Hydrogen in a hard sphere with a transverse electric field and a magnetic field

In atomic units and without spin, H = ½(p + A)² − 1/r + 0.6x, with A = 0.2(−y, x, 0), in the continuum ball r < 3, with ψ = 0 at its wall. Enclose E, the lowest level with even parity in z. Levels are counted within that sector.

Bounds are rounded outwards (lower ones and floors down, upper ones up). Gaps come from the printed numbers.

Split off U = 0.6x + 0.02(x² + y²), which is at least −1.8 in the ball. The rest, including 0.2L_z, separates, and local energies bound its first levels:
level | orbital (m) | at least | with U = −1.8
1 | 1s | −0.424 | −2.224
2 | 2p (−1) | 0.281 | −1.519
3 | 2p (1) | 0.681 | −1.119
4 | 3d (−2) | 0.892 | −0.908
5 | 2s | 1.111 | −0.689
6 | 3d (0) | 1.292 | −0.508
7 | 4f (−3) | 1.603 | −0.197
8 | 3d (2) | 1.692 | −0.108
9 | 4f (−1) | 2.003 | 0.203
10 | 3p (−1) | 2.316 | 0.516

Try f = (3 − r)Y(0, 0), where Y(ℓ, m) are normalized spherical harmonics with Condon–Shortley signs.
  xY(0, 0) = r[−(√6/6)Y(1, 1) + (√6/6)Y(1, −1)], and ⟨r⟩ = 3/2.
  (x² + y²)Y(0, 0) = r²[(2/3)Y(0, 0) − (2√5/15)Y(2, 0)], and ⟨r²⟩ = 18/7.
With ⟨½p²⟩ = 5/9 and ⟨1/r⟩ = 5/6, E ≤ 5/9 − 5/6 + 6/175 ≤ −0.243, and the variance is 0.6217. Temple's bound E ≥ ⟨H⟩ − variance/(ρ − ⟨H⟩) needs a floor ρ under level 2 but above ⟨H⟩, and −1.519 is too low.

To raise it, replace U by sU − 1.8(1 − s), so that every level rises with s. A floor ρ for one level then stays valid at larger s. There, each negative root of (H − ρ)v = μ(H − ρ)²v in a basis gives a floor ρ + 1/μ for one of the levels below (Lehmann). With 455 polynomials, and each s chosen beforehand from their Ritz values:
s | floor used | new floors, from level 1 | seconds, given the matrices
0.15 | 0.516 for level 10 | −1.956, −1.250, −0.850, −0.630, −0.409, −0.236, 0.084, 0.169, 0.478 | 0.08
0.3 | 0.478 for level 9 | −1.698, −0.996, −0.597, −0.359, −0.126, 0.028, 0.363, 0.441 | 0.08
0.45 | 0.363 for level 7 | −1.450, −0.755, −0.357, −0.094, 0.157, 0.287 | 0.08
0.5 | 0.287 for level 6 | −1.369, −0.677, −0.280, −0.008, 0.250 | 0.1
0.6 | 0.250 for level 5 | −1.212, −0.524, −0.128, 0.163 | 0.08
0.75 | 0.163 for level 4 | −0.984, −0.302, 0.094 | 0.07
1 | 0.094 for level 3 | −0.627, 0.056 | 0.07
With ρ = 0.056 as the floor for level 2, the single function f gives about −0.2435 − 0.6217/0.2995, so E ≥ −2.4. Four orthogonal functions, each normalized, do better:
function | row of H | row of H² | coefficient
(3 − r)Y(0, 0) | −0.243, 0.464, −0.393, 0.393 | 0.6810, 0.7517, −0.3548, 0.1977 | 5
(3 − r)(r − 3/2)Y(0, 0) | 0.464, 1.207, −0.260, 0.260 | 0.7517, 3.6345, −0.9390, 0.8351 | −1
r(3 − r)Y(1, 1) | −0.393, −0.260, 0.843, 0 | −0.3548, −0.9390, 1.7630, −0.2700 | 1
r(3 − r)Y(1, −1) | 0.393, 0.260, 0, 0.443 | 0.1977, 0.8351, −0.2700, 1.2484 | −1
That mixture has ⟨H⟩ ≈ −15.042/28 ≈ −0.537, ⟨H²⟩ ≈ 14.7171/28 ≈ 0.5256 and variance 0.237, so −0.94 ≤ E ≤ −0.53.

Lehmann's lower bound is Temple's for the best mixture. Here it and Ritz's upper bound use polynomials in r, x, y and z that vanish at the wall, and Δ ≈ 0.683 is the distance to level 2.
degree | functions | Lehmann from 0.056 | Ritz | gap/Δ | seconds, given the matrices
1 | 1 | −2.4 | −0.2 | 3.2 | 0.004
2 | 4 | −0.93 | −0.55 | 0.56 | 0.003
3 | 10 | −0.675 | −0.616 | 0.086 | 0.004
4 | 20 | −0.6285 | −0.6253 | 0.0047 | 0.006
5 | 35 | −0.62619 | −0.62601 | 2.6e-4 | 0.005
7 | 84 | −0.6260616 | −0.6260587 | 4.2e-6 | 0.008
9 | 165 | −0.6260588860 | −0.6260588795 | 9.5e-9 | 0.02
The first floor, −1.519, is below E itself.

The best function has ⟨x⟩ ≈ −0.769 (f has 0) and ⟨x² + y²⟩ ≈ 1.70 (f has 1.71), and its largest weights are 0.7646 on Y(0, 0), 0.1503 on Y(1, −1), 0.0609 on Y(1, 1), 0.0165 on Y(2, −2) and 0.0036 on Y(2, 0) (uncertified).

Scaling the applied fields:
factor | steps in s | level 2's floor before | after | lower | upper
0.1 | 1 | 0.281 | 0.458 | −0.42590 | −0.42589
0.3 | 1 | −0.119 | 0.395 | −0.44142 | −0.44141
0.7 | 6 | −0.919 | 0.217 | −0.52099 | −0.52098
1 | 7 | −1.519 | 0.056 | −0.62606 | −0.62605
At factor 1.3 no bound was found.